Two-dimensional H₂⁺ at a bond length of 8, odd in x: finding a lower bound with a short, complete proof

An electron moves in the xz plane around two fixed nuclei on the z axis: A, of charge 1, at z = −4, and B, of charge 1, at z = 4. Its distances are a from A and b from B. E is the lowest level that is odd in x. In atomic units, without the constant Coulomb energy between A and B,
  H = −∇²/2 + V, with V = −1/a − 1/b.
A large variational calculation gives E ≈ −0.358509 (computed), and the continuum for this symmetry starts at 0. The task is to prove a lower bound without a basis set.

Use the elliptic coordinates λ = (a + b)/8 and μ = (a − b)/8, and let p = λ² − μ², so that λ ≥ 1, −1 ≤ μ ≤ 1 and V = −λ/(2p). The lowest state is unique and has no nodes beyond those that its symmetry forces, so it is χ times a function of λ and μ that is even in μ, where χ = x. As ∇²χ = 0, ∇²(χf) = χΔf, where Δf = ∇²f + 2∇χ·∇f/χ. Then
  |∇λ|² = (λ² − 1)/(16p), |∇μ|² = (1 − μ²)/(16p), ∇λ·∇μ = 0, Δλ = 3λ/(16p), Δμ = −3μ/(16p).

The local energy of φ = χ exp(−S) is
  W = Hφ/φ = V + ΔS/2 − |∇S|²/2.
For any state ψ of this form, integration by parts gives ⟨ψ|H − W|ψ⟩ = ∫|∇ψ − ψ∇φ/φ|²/2 ≥ 0, so E ≥ inf W (Barta's inequality). Here S must be finite inside the region. It may have cusps, but no kink across a line, which would add a delta function to W. To be checked by hand, the proof must be short, so allow at most 25 terms in the numerator of W minus a constant, as one fraction in λ and μ. Limits are for ε → 0⁺. Proved bounds are rounded outwards.

A beam search adds simple terms to S one at a time, within that limit, with constants sized from the variational calculation. At each step it keeps up to three forms of S, judged by their gap to the computed E and the length of the numerator, and in all it tries about 120. The steps below retrace the start of the winning form, and show in hindsight that all but the last fall short of the final bound. Each new term is compared with others that are picked afterwards, from those that do clearly worse, or from the best few of those that are too long for the search.

Start with S = αλ, for which
  W = −α²(λ² − 1)/(32p) + (3α − 16)λ/(32p).
A search over simple configurations finds a few that bound inf W from above.
  At λ = 1 + ε, μ = 1 (at B), εW tends to C₁ = 3α/64 − 1/4, which must not be negative.
  At λ = 1/ε + 1, μ = 1 (far away, on the axis, on the side of B), W tends to W₁ = −α²/32.
So inf W ≤ W₁ + 6C₁ = −α²/32 + 9α/32 − 3/2 = −111/128 − (2α − 9)²/128. Whatever the coefficients, that is at most −0.86.

Some candidates for a term βf, with all the coefficients optimized (computed):
  f | terms in the numerator | best β | inf W
  ln(1 + μ²) | 10 | −2.4 | −0.37
  ln(λ) | 6 | no gain (meaning under about 1% of what is left to gain)
  ln(1 + λ + μ) + ln(1 + λ − μ) | 16 | 6.1 | −0.46
The winning form has f = ln(1 + μ²), for which Δf = (2(1 − 4μ²)/(1 + μ²) + 4(μ⁴ − μ²)/(1 + μ²)²)/(16p), so that S = αλ + β ln(1 + μ²) and
  W = −α²(λ² − 1)/(32p) + (3α − 16)λ/(32p) + β(1 − μ²)/(16p(1 + μ²)) − 3βμ²/(16p(1 + μ²)) − (β² + β)μ²(1 − μ²)/(8p(1 + μ²)²).
A search over simple configurations finds a few that bound inf W from above.
  At λ = 1.25, μ = 1 (on the axis, 1.0 from B), W is W₁ = −α²/32 + 5α/24 − β/6 − 10/9.
  At λ = 1.25, μ = 0 (in the midplane), W is W₂ = −9α²/800 + 3α/40 + β/25 − 2/5.
So inf W ≤ 6W₁/31 + 25W₂/31 = −15α²/992 + 25α/248 − 50/93 = −275/744 − 5(3α − 10)²/2976. Whatever the coefficients, that is at most −0.369.

Some candidates for a term γf, with all the coefficients optimized (computed):
  f | terms in the numerator | best γ | inf W
  ln(3 + λ² − μ²) | 30 | 0.47 | −0.3683
  μ⁴ | 13 | −0.084 | −0.3623
  μ²/(1 + μ²) | 16 | 0.92 | −0.3653
  μ⁴/λ² | 28 | −0.14 | −0.3674
The winning form has f = μ⁴, for which Δf = 3(μ² − 2μ⁴)/(4p), so that S = αλ + β ln(1 + μ²) + γμ⁴.
The winning form has one more term, ln(1 + λ), which raises inf W to about −0.35918 (computed). But no short proof is found beyond this step, so stop here.
This step's optimum has α ≈ 2.97, β ≈ −2.12 and γ ≈ −0.0842. To leave room to round the coefficients, aim for E ≥ −0.363. No short proof of that is found, so settle for E ≥ −0.364. The best bound proved along the way is E ≥ −0.3594, with S = 339λ/100 − 21 ln(1 + μ²)/10 − 9μ⁴/100 − 47 ln(1 + λ)/50, but its proof is not short enough to check by hand.

Round the coefficients to fractions one at a time, optimizing the rest again. Repeat with larger denominators, and keep the shortest proof found. With S = 3λ − 2.15 ln(1 + μ²) − 0.075μ⁴,
  p(V + 0.364) = 0.364λ² − 0.5λ − 0.364μ²
  pΔS/2 = 0.28125λ − 0.028125μ² + 0.05625μ⁴ − 0.134375/(1 + μ²) + 0.5375μ²/(1 + μ²) + 0.26875μ²/(1 + μ²)² − 0.26875μ⁴/(1 + μ²)²
  p|∇S|²/2 = 0.28125(λ² − 1) + 0.03125(1 − μ²)(−0.3μ³ − 4.3μ/(1 + μ²))²
The variables separate, as p(W + 0.364) = F + G with
  F = 0.28125 − 0.21875λ + 0.08275λ²
  G = −0.392125μ² + 0.05625μ⁴ − 0.134375/(1 + μ²) + 0.5375μ²/(1 + μ²) + 0.26875μ²/(1 + μ²)² − 0.26875μ⁴/(1 + μ²)² − 0.03125(1 − μ²)(−0.3μ³ − 4.3μ/(1 + μ²))²
Numerically, F is lowest near λ = 1.32, at 0.1367, and G near μ = 0.32, at −0.1356. As p > 0, it is enough to prove F ≥ 0.136 and G ≥ −0.136.
Clearing the denominators of F,
  N = 4000(F − 0.136) = 581 − 875λ + 331λ²
Put λ = 1 + v, with v ≥ 0. Then
  N = 37 − 213v + 331v²
    Its terms come closest to cancelling near v = 0.33, so try simple squares, including some that are small there, and choose among them by linear programming:
    = 36(1 − 3v)² + 1 + 3v + 7v²
Clearing the denominators of G,
  M = 16000(1 + μ²)²(0.136 + G) = 26 − 417μ² + 2783μ⁴ − 4519μ⁶ + 2145μ⁸ + 45μ¹⁰ + 45μ¹²
Using the symmetry, take 0 ≤ μ ≤ 1. Then rounding each coefficient down gives M ≥ R, where
  R = 26 − 417μ² + 2780μ⁴ − 4520μ⁶ + 2140μ⁸ + 45μ¹⁰ + 45μ¹²
    Its terms come closest to cancelling near μ² = 0.91, so try simple squares, including some that are small there, and choose among them by linear programming:
    = 5μ⁴(16 + μ²)(5 − 6μ²)²/4 + 70(1 − 9μ² + 8μ⁴)²/3 + 8/3 + 3μ² + 50μ⁴/3 + 35μ⁶/4 + 5μ⁸/3 + 45μ¹²
In the final forms, every term is a product of squares and of factors that are nonnegative in the allowed ranges, so W ≥ −0.364 everywhere, and E ≥ −0.364.